The 2pσ level of NeH¹⁰⁺ at R = 1.2 bohr

An electron in ℝ³ has H = −½Δ − 10/r_A − 1/r_B in atomic units, with A and B fixed 1.2 apart. In ξ = (r_A+r_B)/1.2 and η = (r_B−r_A)/1.2, 2pσ has axial angular momentum m = 0, no node in ξ and one node in η. We enclose the 2pσ eigenvalue E.

Bounds are rounded outwards (lower ones down, upper ones up). Gaps and percentages come from the printed numbers, unless stated otherwise.

At R = 0 the level is the 2p state of charge 11, at −121/8. 1sσ and 2pσ never cross, so at large R they end at −50 (n = 1 on A) and −25/2 (n = 2 on A), 2pσ with parabolic numbers n₁ = 0, n₂ = 1. The multipole series −25/2 − 1/R − 3/(10R²) − 3/(50R³) estimates −13.576, without proof.

With E = −(25/18)p², 2r_Ar_B(H−E) splits into
X = −∂(ξ²−1)∂ + p²(ξ²−1) − 13.2ξ on ξ > 1 and Y = −∂(1−η²)∂ + p²(1−η²) − 10.8η on |η| < 1.
Let α be X's lowest eigenvalue, and β Y's second. Both grow with p, and they cancel at the p of 2pσ. So any p and λ with α ≥ λ ≥ −β prove E ≥ −(25/18)p², and the reverse inequalities prove the reverse.

For a lower bound take p = 3.15 and λ = −8.15, and put ν = 13.2/2p = 44/21 and x = 6.3(ξ−1). Expand in Laguerre functions, f = e^(−x/2) Σ cₖLₖ(x). X is the diagonal 12.6(k+1/2) − ν(ν−1) − 13.2, plus D†D with D = x d/dx + x/2 − 23/21. D†D is a sum of squares that link neighbouring k. Dropping the squares that reach k ≥ 2 can only lower X + 8.15. It leaves a diagonal tail ≥ 24.1 and this form, exact in the proof and rounded here:
−1.045c₀² + 11.56c₁² + (1.095c₀ + c₁)².
Gaussian elimination, here and below on the exact form, gives the pivots 0.155 (c₀), 4.80 (c₁). Each negative one counts an eigenvalue under λ, and with no negative pivot, α ≥ −8.15.

On series Σ (2l+1)uₗPₗ(η) of Legendre polynomials, Y − 8.15 has the form Σ [(2l+1)(l²+l−18.95)uₗ² + 10.8(l+1)(uₗ−uₗ₊₁)² + 9.9225(l+1)(l+2)(uₗ−uₗ₊₂)²/(2l+3)]. Dropping the squares that reach l ≥ 7 leaves a tail ≥ 37.05 and this symmetric 7×7 band matrix:
l | diagonal | to l+1 | to l+2 | pivot
0 | −1.535 | −10.8 | −6.615 | −1.54
1 | −6.543 | −21.6 | −11.91 | 69.4
2 | 12.88 | −32.4 | −17.01 | 32.4
3 | 60.91 | −43.2 | −22.05 | 34.5
4 | 150.7 | −54 | −27.06 | 44.4
5 | 262.4 | −64.8 | – | 61.4
6 | 391.5 | – | – | 139
With one negative pivot, β ≥ 8.15 and E ≥ −(25/18)(3.15)² ≥ −13.79.

For an upper bound keep every square, but set the coefficients with k ≥ 2 or l ≥ 7 to zero, which can only raise α and β. At p = 3.12, λ = −8.15 and ν = 55/26, X + 8.15 gives
−1.169c₀² + 11.31c₁² + (1.115c₀ + c₁)² + (0.1154c₁)²,
which is about −0.77 at (c₀, c₁) = (8, −1), so α < −8.15. Y − 8.15 gives Σ [(2l+1)(l²+l−18.95)uₗ² + 10.8(l+1)(uₗ−uₗ₊₁)² + 9.7344(l+1)(l+2)(uₗ−uₗ₊₂)²/(2l+3)]:
l | diagonal | to l+1 | to l+2 | pivot
0 | −1.660 | −10.8 | −6.490 | −1.66
1 | −6.769 | −21.6 | −11.68 | 63.5
2 | 12.43 | −32.4 | −16.69 | 31.1
3 | 60.26 | −43.2 | −21.63 | 31.8
4 | 149.9 | −54 | −26.55 | 33.1
5 | 293.4 | −64.8 | – | 12.9
6 | 502.9 | – | – | −1035
With 2 negative pivots, β < 8.15 and E < −13.52.

Keeping N Laguerre and L Legendre terms, and tuning p, gives these bounds on E. The spreads are the distances between the two bounds on α, and on β, at the true p.
N | L | α spread | β spread | lower | upper | gap/(−E) | time
0 | 0 | – | – | −165 | none | – | 7 ms
2 | 3 | 0.0001 | 10 | −50.8 | −10.3 | 298% | 8 ms
2 | 5 | 0.0001 | 2 | −16.1 | −13.2 | 21% | 7 ms
2 | 7 | 0.0001 | 0.05 | −13.657 | −13.587 | 0.51% | 7 ms
2 | 9 | 0.0001 | 0.0003 | −13.59324 | −13.59277 | 0.0035% | 7 ms
3 | 11 | 4×10⁻⁷ | 5×10⁻⁷ | −13.5928045 | −13.5928034 | 8.1×10⁻⁶% | 8 ms
The first row, with no squares, solves 2p + 6.6/p − 43.56/p² = 22. With long cuts but one whole group of squares omitted, the bound is −54.7 without 10.8(1−η) (302% too low), −48.8 without p²(1−η²) (259% too low) and −14.9 without D†D (9.6% too low). The estimate −13.576 was 0.12% too high.

Uncertified, the eigenfunctions of X and Y for 2pσ have ⟨ξ⟩ = 1.191, ⟨ξ²⟩ = 1.453, ⟨η⟩ = 0.451 and ⟨η²⟩ = 0.344. So ⟨1/r_A⟩ = (5/3)(1.191 + 0.451)/(1.453 − 0.344) = 2.47, ⟨1/r_B⟩ = (5/3)(1.191 − 0.451)/(1.453 − 0.344) = 1.11. Their unrounded values give ⟨−½Δ⟩ = 12.2 and, by the virial theorem, dE/dR = 1.2.

Changing B's charge at R = 1.2, cuts that reach a gap of 0.01% before rounding give:
Z_B | p | N | L | E
0 | 3.0 | 2 | 9 | [−12.501, −12.499]
0.25 | 3.0 | 2 | 9 | [−12.771, −12.769]
0.5 | 3.1 | 2 | 9 | [−13.043, −13.041]
0.75 | 3.1 | 2 | 9 | [−13.317, −13.316]
1 | 3.1 | 2 | 9 | [−13.594, −13.592]
1.25 | 3.2 | 2 | 9 | [−13.873, −13.872]
1.5 | 3.2 | 2 | 9 | [−14.156, −14.154]